Building the Kantorovich potential of five electrons on 10 sites of a face-centred cubic lattice

A finite lattice model has five electrons, at most one per site. With coordinates in units of 1/√2, the sites are A (1,3,0), B (1,2,1), C (2,0,2), D (1,1,2), E (3,1,2), F (2,2,2), G (1,3,2), H (0,1,3), J (2,1,3), K (3,2,3). The Coulomb pair energy 60/r is rounded to w = 60, 42, 35, 30, 27, 24, 23 at squared distances r² = 1, 2, 3, 4, 5, 6, 7. The mean occupations are ρ = A 0.3, B 0.6, C 0.4, D 0.5, E 0.5, F 0.9, G 0.5, H 0.3, J 0.5, K 0.5. A plan is a mixture of configurations (lists of occupied sites) with these means, and V is the least mean repulsion of any plan. No quantum state with these occupations has less.

The pair energies are
   B  C  D  E  F  G  H  J  K
A 60 23 30 24 35 42 23 23 23
B    35 60 35 60 60 35 35 30
C       60 60 42 27 35 60 35
D          42 60 42 60 60 35
E             60 30 27 60 60
F                60 35 60 60
G                   35 35 35
H                      42 27
J                         60

Given any potential u on the sites, call a configuration's repulsion minus its sum of u its net energy. If c is the lowest of the 252 net energies, averaging gives V ≥ c + Σ u_i ρ_i. Start from the Hartree potential Σ_{j≠i} w_ij ρ_j, rounded: u = A 155, B 207, C 197, D 231, E 210, F 224, G 195, H 169, J 226, K 196. The lowest is ADEGJ, with c = 388 − 155 − 231 − 210 − 195 − 226 = −629, so V ≥ −629 + 1030.8 = 401.8.

If every lowest configuration has at most k electrons in a set S, but ρ(S) > k, raising u on S by δ gains δ(ρ(S) − k), until a fuller configuration ties. Each step scans many sets for an S with a large gain. It lists the configurations that are lowest, then one that ties with them soonest and its present net energy. A site written twice counts double, and is raised by 2δ.
1. S = F has ρ = 0.9 but gets none from ADEGJ. ACFHK has 1 there, at 338 − 155 − 197 − 224 − 169 − 196 = −603, so δ = 26. Now u = (155, 207, 197, 231, 210, 250, 195, 169, 226, 196), c = −629, V ≥ 425.2.
2. S = BEFGJK has ρ = 3.5 but gets at most 3 from ACFHK, ADEGJ. BEFHJ has 4 there, at 449 − 207 − 210 − 250 − 169 − 226 = −613, so δ = 16. Now u = (155, 223, 197, 231, 226, 266, 211, 169, 242, 212), c = −677, V ≥ 433.2.
3. S = DF has ρ = 1.4 but gets at most 1 from ADEGJ, BEFHJ, BEGHJ. DEFGJ has 2 there, at 509 − 231 − 226 − 266 − 211 − 242 = −667, so δ = 10. Now u = (155, 223, 197, 241, 226, 276, 211, 169, 242, 212), c = −687, V ≥ 437.2.
4. S = ABCFGJK has ρ = 3.7 but gets 3 from ADEGJ, BEFHJ, DEFGJ. BCFHK has 4 there, at 394 − 223 − 197 − 276 − 169 − 212 = −683, so δ = 4. Now u = (159, 227, 201, 241, 226, 280, 215, 169, 246, 216), c = −699, V ≥ 440.
5. S = ABDFGK has ρ = 3.3 but gets at most 3 from ADEGJ, BCFHK, BEFGJ, BEFHJ, DEFGJ. CDFGK has 4 there, at 456 − 201 − 241 − 280 − 215 − 216 = −697, so δ = 2. Now u = (161, 229, 201, 243, 226, 282, 217, 169, 246, 218), c = −705, V ≥ 440.6.
6. S = ABDF has ρ = 2.3 but gets 2 from ADEGJ, BCFHK, BEFGJ, CDFGK, DEFGJ. ADEFG has 3 there, at 425 − 161 − 243 − 226 − 282 − 217 = −704, so δ = 1. Now u = (162, 230, 201, 244, 226, 283, 217, 169, 246, 218), c = −707, V ≥ 440.9.
7. S = BD has ρ = 1.1 but gets 1 from ADEFG, ADEFJ, ADEGJ, ADFJK, BCFHK, BEFGJ, CDFGK, DEFGJ. BDEGK has 2 there, at 429 − 230 − 244 − 226 − 217 − 218 = −706, so δ = 1. Now u = (162, 231, 201, 245, 226, 283, 217, 169, 246, 218), c = −708, V ≥ 441.
8. S = ABBCDDFGHJ has ρ = 5.1 but gets 5 from ADEFG, ADEFJ, ADEGJ, ADFJK, BCFHK, BDEGK, BEFGJ, CDFGK, DEFGJ. ADFGJ has 6 there, at 447 − 162 − 245 − 283 − 217 − 246 = −706, so δ = 2. Now u = (164, 235, 203, 249, 226, 285, 219, 171, 248, 218), c = −718, V ≥ 441.2.

The lowest configurations can now be mixed into ρ, and such a plan attains the bound:
probability | configuration | repulsion | sum of u
0.3 | BCFHK | 35 + 60 + 35 + 30 + 42 + 35 + 35 + 35 + 60 + 27 = 394 | 1112
0.2 | BEFGJ | 35 + 60 + 60 + 35 + 60 + 30 + 60 + 60 + 60 + 35 = 495 | 1213
0.1 | ADEFG | 30 + 24 + 35 + 42 + 42 + 60 + 42 + 60 + 30 + 60 = 425 | 1143
0.1 | ADEFJ | 30 + 24 + 35 + 23 + 42 + 60 + 60 + 60 + 60 + 60 = 454 | 1172
0.1 | ADFJK | 30 + 35 + 23 + 23 + 60 + 60 + 35 + 60 + 60 + 60 = 446 | 1164
0.1 | BDEGJ | 60 + 35 + 60 + 35 + 42 + 42 + 60 + 30 + 60 + 35 = 459 | 1177
0.1 | CDFGK | 60 + 42 + 27 + 35 + 60 + 42 + 35 + 60 + 60 + 35 = 456 | 1174
Hence V = 0.3·394 + 0.2·495 + 0.1·425 + 0.1·454 + 0.1·446 + 0.1·459 + 0.1·456 = 441.2, which is 73.85 below the mean field, Σ_{i<j} w_ij ρ_i ρ_j = 515.05. Relative to that 73.85, the gap was 53% initially, 11% after step 2, 1.6% after step 4, 0.41% after step 6 and 0.27% after step 7.